Casimir inequalities for a spin-½ Heisenberg strip with four sites, one pentagon and one pendant spin per cell

Each cell n ∈ ℤ has spins aₙ, bₙ, cₙ and dₙ of length ½ (ħ = 1), and

H = Σₙ [aₙ·bₙ + aₙ·dₙ + cₙ·aₙ₊₁ + cₙ·cₙ₊₁ + dₙ·cₙ₊₁].

Bound the ground-state energy per cell, e, in exact rationals by adding angular momenta.

Bounds and percentage ranges are rounded outwards (lower ends down, upper ends up). The gap and percentages come from the printed bounds.

Averaged over n, let x = ⟨aₙ·bₙ⟩, y = ⟨aₙ·dₙ⟩, z = ⟨cₙ·aₙ₊₁⟩, u = ⟨cₙ·cₙ₊₁⟩ and v = ⟨dₙ·cₙ₊₁⟩, so that e = x + y + z + u + v. A block here is two groups of spins, with one coupling inside each and one between them. The pairs in a group of total length A add up to [A(A + 1) − Σs(s + 1)]/2, and groups of lengths A ≥ B have a scalar product in [−B(A + 1), AB]. A block's lowest level is a linear inequality on the means, and a linear program combines these.

Single bonds give x ≥ −3/4, y ≥ −3/4, z ≥ −3/4, u ≥ −3/4 and v ≥ −3/4, so e ≥ −3/4 − 3/4 − 3/4 − 3/4 − 3/4 = −15/4 = −3.75.

Blocks of three spins:
- a₁·(b₁ + d₁) ≥ −½×(1 + 1), so x + y ≥ −1 (the last optimum had −3/2).
- a₂·(c₁ + b₂) ≥ −½×(1 + 1), so x + z ≥ −1 (was −3/2).
- a₂·(c₁ + d₂) ≥ −½×(1 + 1), so y + z ≥ −1 (was −3/2).
- c₂·(c₁ + d₁) ≥ −½×(1 + 1), so u + v ≥ −1 (was −3/2).
Then e = (1/2)(x + y) + (1/2)(x + z) + (1/2)(y + z) + (u + v) ≥ −1/2 − 1/2 − 1/2 − 1 = −5/2 = −2.5. An optimal point is x = −1/2, y = −1/2, z = −1/2, u = −1/2, v = −1/2.

Blocks of four spins:
- a₂·(c₁ + b₂ + d₂) ≥ −½×(3/2 + 1), so x + y + z ≥ −5/4 (was −3/2).
Then e = (x + y + z) + (u + v) ≥ −5/4 − 1 = −9/4 = −2.25. An optimal point is x = −3/4, y = −1/4, z = −1/4, u = −1/4, v = −3/4. Such blocks of five or six gain nothing in x, y, z, u and v alone.

Bring in the uncoupled p = ⟨cₙ·dₙ⟩, q = ⟨bₙ·dₙ⟩, r = ⟨cₙ·bₙ₊₁⟩ and t = ⟨cₙ·dₙ₊₁⟩, which must cancel in the end:
- With c₁ + b₂ + d₂ of length ½ or 3/2, 3 a₂·(c₁ + b₂ + d₂) + c₁·b₂ + c₁·d₂ + b₂·d₂ is at least −9/4 − 3/4 = −3 or −15/4 + 3/4 = −3, so 3x + 3y + 3z + q + r + t ≥ −3.
- (c₁ + d₁ + c₂)² ≥ 3/4 (spin ½ or more) puts its three pairs' sum at or above (3/4 − 3×3/4)/2, so u + v + p ≥ −3/4.
- With c₁ + c₂ of length 0 or 1, −2 d₂·(c₁ + c₂) + c₁·c₂ is at least 0 − 3/4 = −3/4 or −1 + 1/4 = −3/4, so u − 2p − 2t ≥ −3/4.
- With c₁ + d₂ of length 0 or 1, −2 b₂·(c₁ + d₂) + c₁·d₂ is at least 0 − 3/4 = −3/4 or −1 + 1/4 = −3/4, so −2q − 2r + t ≥ −3/4.
Then e = (1/3)(3x + 3y + 3z + q + r + t) + (1/4)(u + v) + (1/2)(u + v + p) + (1/4)(u − 2p − 2t) + (1/4)v + (1/6)(−2q − 2r + t) ≥ −1 − 1/4 − 3/8 − 3/16 − 3/16 − 1/8 = −17/8 = −2.125. An optimal point is x = −3/4, y = −1/4, z = −1/8, u = −1/4, v = −3/4, p = 1/4, q = 1/4, r = 1/8, t = 0.

All two-group blocks of up to six among nine consecutive spins (ordered a₁, b₁, c₁, d₁, a₂, …), with 32 unknowns, give e ≥ −2.0984 from 25 inequalities, a separate certificate that is not printed. The uncoupled p, q, r and t were picked with hindsight, by trying subsets of the means in this program's certificate.

From above, take products of blocks in which two groups at full length are coupled to their least total spin. The projection theorem gives the moments, and a bond between blocks has their product. Periods of 1 and 2 cells were searched.
- Single spins, repeated every two cells: point a₁, c₁, b₂, d₂ up and b₁, d₁, a₂, c₂ down. Then x = −1/4, y = −1/4, z = −1/4, u = −1/4 and v = 1/4, so e ≤ −3/4 = −0.75.
- Pairs, repeated every cell: couple a₁ with b₁ to a singlet, so that ⟨a₁·b₁⟩ = −3/4; likewise d₁ with c₂. Then x = −3/4, y = 0, z = 0, u = 0 and v = −3/4, so e ≤ −3/2 = −1.5.
- Up to five spins: nothing lower was found.

Numerically, locally translation-invariant density matrices on 11 spins certify e ≥ −1.856 (0.8 s for the best cluster tried), and a matrix-product state of bond dimension 32 certifies e ≤ −1.818 (0.9 s). The gap between the rational bounds −2.0984 (from all two-group blocks) and −3/2 is 0.598, about 33% of |e| ≈ 1.818. By the numerical bounds, the rational lower bound's own error is 40 to 47% of that gap.

The matrix-product state has x = −0.620, y = −0.259, z = −0.204, u = −0.181, v = −0.555, p = 0.108, q = 0.186, r = 0.148 and t = 0.038 (uncertified). Its excess over −17/8 is the sum of each inequality's slack times its multiplier:

inequality | slack | multiplier | product
3x + 3y + 3z + q + r + t ≥ −3 | 0.123 | 1/3 | 0.041
u + v ≥ −1 | 0.264 | 1/4 | 0.066
u + v + p ≥ −3/4 | 0.122 | 1/2 | 0.061
u − 2p − 2t ≥ −3/4 | 0.277 | 1/4 | 0.069
v ≥ −3/4 | 0.195 | 1/4 | 0.049
−2q − 2r + t ≥ −3/4 | 0.120 | 1/6 | 0.020

These products, from the rounded means, add up to 0.306.

With coupling J on the v bonds, e = x + y + z + u + Jv. Keep to coupled pairs. Other blocks then matter too:
- c₂·(c₁ + c₃) ≥ −½×(1 + 1), so u ≥ −1/2.
- c₂·(c₁ + d₁ + c₃) ≥ −½×(3/2 + 1), so 2u + v ≥ −5/4.

J | optimal x, y, z, u, v | e ≥
0 to 1/2 | −3/4, −1/4, −1/4, −1/2, −1/4 | −7/4 − (1/4)J
1/2 to 4 | −3/4, −1/4, −1/4, −1/4, −3/4 | −3/2 − (3/4)J